Bounds on the barrier to linearity of triplet HNS

HNS lies in the yz plane, with z pointing from N to S and H on the +y side. The geometries, and the symmetries whose lowest states are wanted, are (each labelled in its own group):
∠HNS | N–H | N–S | state | configuration
127° | 1.02 Å | 1.57 Å | ³A″ in Cs | 6a′² 7a′² 8a′² 9a′² 2a″² 10a′¹ 3a″¹
150° | 1.01 Å | 1.55 Å | ³A″ in Cs | 6a′² 7a′² 8a′² 9a′² 2a″² 10a′¹ 3a″¹
180° | 1.00 Å | 1.54 Å | ³A₂ in C₂v | 5σ² 6σ² 7σ² 2π⁴ 3π²

At each geometry Ĥ is the Coulomb Hamiltonian of 12 electrons (12 more are frozen) in 9 orbitals: the highest occupied orbitals of restricted Hartree–Fock in cc-pVTZ, and the virtual combinations that complete the STO-3G space by largest overlap. Its rounded integrals define a finite-basis problem, not the continuum one. Bound the energy differences, in mEh, from k Lanczos steps on each Hartree–Fock (HF) determinant. Bounds are rounded outwards. Widths are taken from the printed bounds; other table entries, intermediate steps and diagnostics use unrounded values.

As exceptions, Ritz differences, bounds on differences and percentages based on them come from bounds that are already rounded. The percentage after “at least” is rounded down.

Count each spectrum from its own HF energy (−452.526 Eh at 127°), so that the first Lanczos element is a₁ = 0. Later diagonal elements are a_k, and off-diagonal ones b_k. β is the second level rounded down, proved by an untimed Cholesky factorization of the whole matrix with its lowest state lifted. Percentages are the largest uncertified weights of excitations.
∠HNS | HF energy | states | second level | β | largest part of b₁² | b₁ | a₂ | b₂
127° | 0 | 1722 | 56% 9a′ → 10a′ | 68 | 6.5% 7a′ 8a′ → 12a′² | 329.17 | 1851.02 | 702.07
150° | 9.29062 | 1722 | 53% 9a′ → 10a′ | 78 | 6.9% 6a′ 7a′ → 11a′ 12a′ | 340.26 | 1869.08 | 743.89
180° | 17.71579 | 864 | 98% 2π → 3π | 87 | 12% 7σ 2π → 3π 8σ | 342.44 | 1887.83 | 768.99

The lowest Ritz value U is an upper bound, and Temple's U − σ²/(β − U) a lower one. Lehmann's, the best from the same moments, is the lowest level after adding the diagonal element that makes β an eigenvalue. Take k = 2. At 127°, U = 1851.02/2 − √(1851.02²/4 + 329.17²) ≈ −56.79, with the residual σ = 702.07×56.79/√(329.17² + 56.79²) = 119.36, so Temple gives −56.79 − 119.36²/124.79 ≈ −171.0. Lehmann's extra element is 68 + 702.07²/(1851.02 − 68 + 329.17²/68) = 214.0, which gives −158.3. At 180°, U = 1887.83/2 − √(1887.83²/4 + 342.44²) ≈ −60.20, with the residual σ = 768.99×60.20/√(342.44² + 60.20²) = 133.14, so Temple gives −60.20 − 133.14²/147.20 ≈ −180.7. Lehmann's extra element is 87 + 768.99²/(1887.83 − 87 + 342.44²/87) = 274.8, which gives −165.3.

To enclose the difference between 180° and 127° (uncertified, 16.91), start from that of the HF energies, add a bound on the first one's correlation energy, and subtract the opposite bound on the second's. The correlation energies shown use Lehmann's bound:
k | ms | correlation, 127° | correlation, 180° | Ritz difference (no bound) | Temple | Lehmann | width/difference
1 | 4 | [−1593.5, 0] | [−1347.9, 0] | 17.7 | [−1330.2, 1611.3] | [−1330.2, 1611.3] | 170
2 | 9 | [−158.3, −56.7] | [−165.3, −60.1] | 14.3 | [−106.3, 128.7] | [−90.9, 116.0] | 12
3 | 14 | [−90.4, −63.4] | [−96.8, −68.2] | 12.92 | [−28.3, 51.3] | [−15.7, 40.0] | 3.3
4 | 19 | [−76.5, −65.9] | [−79.8, −70.9] | 12.72 | [−0.8, 31.4] | [3.8, 23.4] | 1.2
6 | 27 | [−72.6, −69.2] | [−73.8, −72.4] | 14.52 | [11.9, 29.9] | [13.1, 18.0] | 0.29
8 | 37 | [−72.06, −71.21] | [−72.89, −72.65] | 16.28 | [15.82, 22.31] | [16.03, 17.13] | 0.065
10 | 50 | [−71.93, −71.70] | [−72.705, −72.687] | 16.73 | [16.704, 17.949] | [16.710, 16.959] | 0.015
12 | 63 | [−71.894, −71.842] | [−72.691, −72.689] | 16.87 | [16.866, 17.238] | [16.866, 16.921] | 0.0033
16 | 86 | [−71.885, −71.880] | [−72.690, −72.689] | 16.91 | [16.905, 16.927] | [16.905, 16.912] | 0.00041

Against the uncertified −71.88 and −72.69, the printed upper bounds at k = 4 are off by 5.98 and 1.79, which cancel to 4.19 in their difference. In the enclosure they add, along with Lehmann's 4.62 and 7.11, to 19.5 before its own rounding. The first row to prove that 180° lies above 127° is k = 4. Correlation within this space lowers the difference by at least 4.5%.

∠HNS | largest weights (uncertified) | correlation, k = 16 | above 127° | kJ/mol | CCSD(T), kJ/mol
127° | 90% ROHF and 2.3% 9a′ 2a″ → 10a′ 3a″ | [−71.885, −71.880] | 0 | 0 | 0
150° | 93% ROHF and 2.4% 9a′ 2a″ → 10a′ 3a″ | [−73.863, −73.860] | [7.307, 7.316] | [19.18, 19.21] | 15.4
180° | 94% ROHF and 2.2% 2π² → 3π² | [−72.690, −72.689] | [16.905, 16.912] | [44.38, 44.41] | 36.6

No other symmetry of the same spin in this space falls below these bounds. So in this model any path from 127° through the 180° geometry climbs at least 44.38 kJ/mol; other paths are not bounded. The last column, uncertified, correlates the valence electrons in all of cc-pVTZ. It puts 180° 18% below the middle of its interval, an effect of the small space that the bounds do not cover.